The hyperfine ground state of an organic radical with 16 nuclei

A spin 1/2, S₁, has H = Σ A S₁·I (model values, MHz) with 1 × ¹³C (I = 1/2, A = 20), 9 × ¹H (I = 1/2, A = 12) and 6 × ²H (I = 1, A = −10). Bound the lowest energy E₀.

Bounds are rounded outwards (lower ones down, upper ones up), term by term in the sums for δ. Errors come from the printed bounds.

E₀ is at least the sum of the minima of H's parts, and for spins a ≤ b a dot product lies between −a(b+1) and ab. Nucleus by nucleus, E₀ ≥ −20×(1/2)×(1/2 + 1) − 9×12×(1/2)×(1/2 + 1) − 6×10×(1/2)×1 = −126.

Call the groups' total spins S₂ to S₄. A star of bonds has no sign problem, so by Perron–Frobenius the ground state has each at its largest size, K = 1/2 for S₂, 9×1/2 = 9/2 for S₃ and 6×1 = 6 for S₄. Lieb–Mattis gives its total spin, S = |1/2 + 9/2 − 6 − 1/2| = 3/2. The collinear state gives E₀ ≤ −(1/2)×(20×1/2 + 12×9/2 + 10×6) = −62, and group by group E₀ ≥ −20×(1/2)×(1/2 + 1) − 12×(1/2)×(9/2 + 1) − 10×(1/2)×6 = −78.

Slice the couplings into nested layers, each with one coupling to a sum of spins S(…):
  8 S₁·S₂ ≥ −8×(1/2)×(1/2 + 1) = −6
  12 S₁·S(2,3) ≥ −12×(1/2)×(5 + 1) = −36
  −10 S₁·S₄ ≥ −10×(1/2)×6 = −30
So E₀ ≥ −72.

The negative couplings give at least −30, and the positive ones can be treated better. For spin 1/2 and A > 0 the ground state has every group up and the central spin down, mixed with single flip-flops. Its energy is −ΣAK/2 − δ, where the secular equation reads δ = Σ A²K/(2ΣAK + 2δ − A). Here 2ΣAK = 128 and A²K = 20²×1/2 = 200, 12²×9/2 = 648. The right side falls with δ, so upper and lower bounds alternate, starting from half the largest A:
  δ ≤ 10 gives δ ≥ 200/128 + 648/136 ≥ 1.562 + 4.764 = 6.326
  δ ≥ 6.326 gives δ ≤ 200/120.652 + 648/128.652 ≤ 1.658 + 5.037 = 6.695
  δ ≤ 6.695 gives δ ≥ 200/121.39 + 648/129.39 ≥ 1.6475 + 5.0081 = 6.6556
  δ ≥ 6.6556 gives δ ≤ 200/121.3112 + 648/129.3112 ≤ 1.6487 + 5.0112 = 6.6599
So E₀ ≥ −30 − (128/4 + 6.6599) = −68.6599.

From above, couple spins of sizes a and b to c (a ⊗ b → c), step by step. In a coupled state Sᵢ acts as gᵢS(X) (projection theorem), with g = 1 at first. Joining X to Y adds the energy G times the product S(X)·S(Y), where G = Σ A gᵢgⱼ over the bonds between them:
  Align S(2,3) to 5: g = 1/10 for spin 1/2 and 9/10 for spin 9/2.
  S₁ with S(2,3), 1/2 ⊗ 5 → 9/2: product (24.75 − 0.75 − 30)/2 = −3, G = 20×(1/10) + 12×(9/10) = 12.8, energy −38.4; g scales by (0.75 − 3)/24.75 = −1/11 and 12/11.
  S(1,2,3) with S₄, 9/2 ⊗ 6 → 3/2: product (3.75 − 24.75 − 42)/2 = −31.5, G = −10×(−1/11) = 10/11, energy −315/11.
So E₀ ≤ −38.4 − 315/11 = −3687/55, with S = 3/2.

Diagonalizing 39 states certifies −67.814 ≤ E₀ ≤ −67.813 MHz. Measured from the upper end, and relative to the 5.813 that it gains below the collinear state, the errors are 1001% for nuclei, 175% for groups, 72% for layers, 15% for δ and 13% for the coupled state. At total Sᶻ = 3/2, ⟨Sᶻ⟩ ≈ 0.295 for S₁, −0.296 for S₂, −2.688 for S₃ and 4.189 for S₄.